A particle in a polyomino of 15 squares with three partitions

· A B · ·
C D E F G
H I J K ·
L M N O ·

A to O are unit squares. Walls of zero thickness stand between A and D, between D and I and between E and F. Bound the lowest eigenvalue λ of the continuum −∇² in the lettered region, with ψ = 0 on its walls. Which shared edges matter most to the lower bound?

Bounds are rounded outwards (lower ones down, upper ones up). Gaps and losses come from the printed bounds.

Enlarging the region lowers λ, so the enclosing 5×4 box gives λ ≥ π²(1/25 + 1/16) ≥ 1.011. Rounding it into a disc of the same area 15 also lowers it (Faber–Krahn), so λ ≥ 2.4048²π/15 ≥ 1.211. Along a wall-to-wall chord of length ℓ, the kinetic energy is at least π²/ℓ² per unit probability. Summed over the axis-parallel chords through a point, 1/ℓ² is 1/16 + 1/16 = 1/8 in J and N; 1/16 + 1/9 = 25/144 in E, H, K, L and O; 1/9 + 1/9 = 2/9 in C; 1/16 + 1/4 = 5/16 in B, I and M; 1/9 + 1/4 = 13/36 in F; 1/9 + 1 = 10/9 in D; and no less in A and G. So λ ≥ π²/8 ≥ 1.233.

The inscribed 4×2 rectangle HIJKLMNO gives λ ≤ 5π²/16 ≤ 3.085. A better trial state mixes the normalized ground states of four rectangles, each extended by zero: u₁ on HIJKLMNO (4×2, level 3.085), u₂ on BEJN (1×4, level 10.49), u₃ on CHL (1×3, level 10.97) and u₄ on FKO (1×3, level 10.97). Where they overlap, (∫uᵢuⱼ, ∫∇uᵢ·∇uⱼ) is (0.347, 0.430) for u₁u₂; (0.194, 0.334) for u₁u₃ and u₁u₄. These are rounded to the safe side, and ψ = 20u₁ + 2u₂ + u₃ + u₄ has ∫ψ² ≥ 449.28 and ∫|∇ψ|² ≤ 1359.02, so λ ≤ 3.025.

Hersch's method gives each shared edge its own number p, and adds p∫ψ² over that edge to the energy on one side and −p∫ψ² on the other, which changes nothing in total. Each square then separates into intervals with these Robin coefficients at their ends (∞ at walls), and λ is at least the lowest square's level. The table gives each interval's two coefficients and its ground state, with rounded constants and coordinates measured within the square, and adds up the exact levels, each rounded down.

square | x ends: ground state | y ends: ground state | level ≥
A | (∞, −2.73): sinh(2.71x) | (∞, ∞): sin(πy) | −7.321 + 9.869 = 2.548
B | (2.73, ∞): sin(2.42(1−x)) | (−1.91, ∞): sinh(1.81(1−y)) | 5.841 − 3.278 = 2.563
C | (∞, 1.78): sin(2.24x) | (−1.71, ∞): sinh(1.57(1−y)) | 5.025 − 2.457 = 2.568
D | (−1.78, −2.59): cosh(2.70x − 0.79) | (∞, ∞): sin(πy) | −7.317 + 9.869 = 2.552
E | (2.59, ∞): sin(2.40(1−x)) | (−1.78, 1.91): sinh(1.78(1−y) + 1.7) | 5.737 − 3.156 = 2.581
F | (∞, 2.73): sin(2.42x) | (−1.91, ∞): sinh(1.81(1−y)) | 5.841 − 3.278 = 2.563
G | (−2.73, ∞): sinh(2.71(1−x)) | (∞, ∞): sin(πy) | −7.321 + 9.869 = 2.548
H | (∞, −0.48): sin(1.19x) | (0.07, 1.71): sin(1.07(1−y) + 0.56) | 1.407 + 1.155 = 2.562
I | (0.48, −0.55): cosh(0.585x + 1.2) | (0.22, ∞): sin(1.70(1−y)) | −0.342 + 2.888 = 2.546
J | (0.55, 0.68): cos(1.05x − 0.48) | (0.27, 1.78): cos(1.20y − 0.22) | 1.110 + 1.438 = 2.548
K | (−0.68, ∞): sin(0.949(1−x)) | (0.41, 1.91): cos(1.29y − 0.31) | 0.900 + 1.655 = 2.555
L | (∞, −0.92): sin(0.486x) | (∞, −0.07): sin(1.52y) | 0.236 + 2.325 = 2.561
M | (0.92, −0.12): cos(0.735x − 0.90) | (∞, −0.22): sin(1.42y) | 0.540 + 2.007 = 2.547
N | (0.12, 0.65): cos(0.817x − 0.15) | (∞, −0.27): sin(1.38y) | 0.668 + 1.896 = 2.564
O | (−0.65, ∞): sin(0.990(1−x)) | (∞, −0.41): sin(1.26y) | 0.979 + 1.575 = 2.554

Hence λ ≥ 2.546, set by I. Subdividing tightens this. Each row below uses the optimal p on its grid for the lower bound, and Rayleigh–Ritz with piecewise biquadratic functions for the upper one. Graded parts grow as 1:3:5:… from both ends.

parts per side | numbers p | functions | lower | upper | gap/upper | time
1 | 18 | 36 | 2.554 | 2.852 | 10% | 9 ms
2 equal | 96 | 192 | 2.624 | 2.809 | 6.6% | 20 ms
4 equal | 432 | 864 | 2.688 | 2.788 | 3.6% | 50 ms
8 equal | 1824 | 3648 | 2.725 | 2.778 | 1.9% | 0.2 s
8 graded | 1824 | 3648 | 2.748 | 2.770 | 0.79% | 0.2 s
16 graded | 7488 | 14976 | 2.7607 | 2.7676 | 0.25% | 0.9 s

The certificate's 2.546 closes 86% of the gap between the chords' 1.233 and the upper bound 2.7676.

The undivided squares give 2.554 with optimal p. Here one edge at a time is held at p = 0, a plain Neumann cut, and the others are re-optimized.

edge | size of its best p | λ ≥ | loss
E–J | 1.79 | 2.098 | 0.456
D–E | 2.59 | 2.359 | 0.195
J–K | 0.68 | 2.378 | 0.176
F–K | 1.91 | 2.401 | 0.153
I–J | 0.55 | 2.417 | 0.137
L–M | 0.92 | 2.481 | 0.073
N–O | 0.65 | 2.496 | 0.058
C–H | 1.71 | 2.499 | 0.055
J–N | 0.28 | 2.507 | 0.047
F–G | 2.73 | 2.509 | 0.045
H–I | 0.48 | 2.522 | 0.032
I–M | 0.22 | 2.530 | 0.024
K–O | 0.40 | 2.533 | 0.021
B–E | 1.91 | 2.541 | 0.013

No other edge costs more than the last row. The largest p, 2.73 at A–B (tied with one other), isn't the most needed: its two squares hold <0.1% of the best trial state, and those of E–J hold 28%.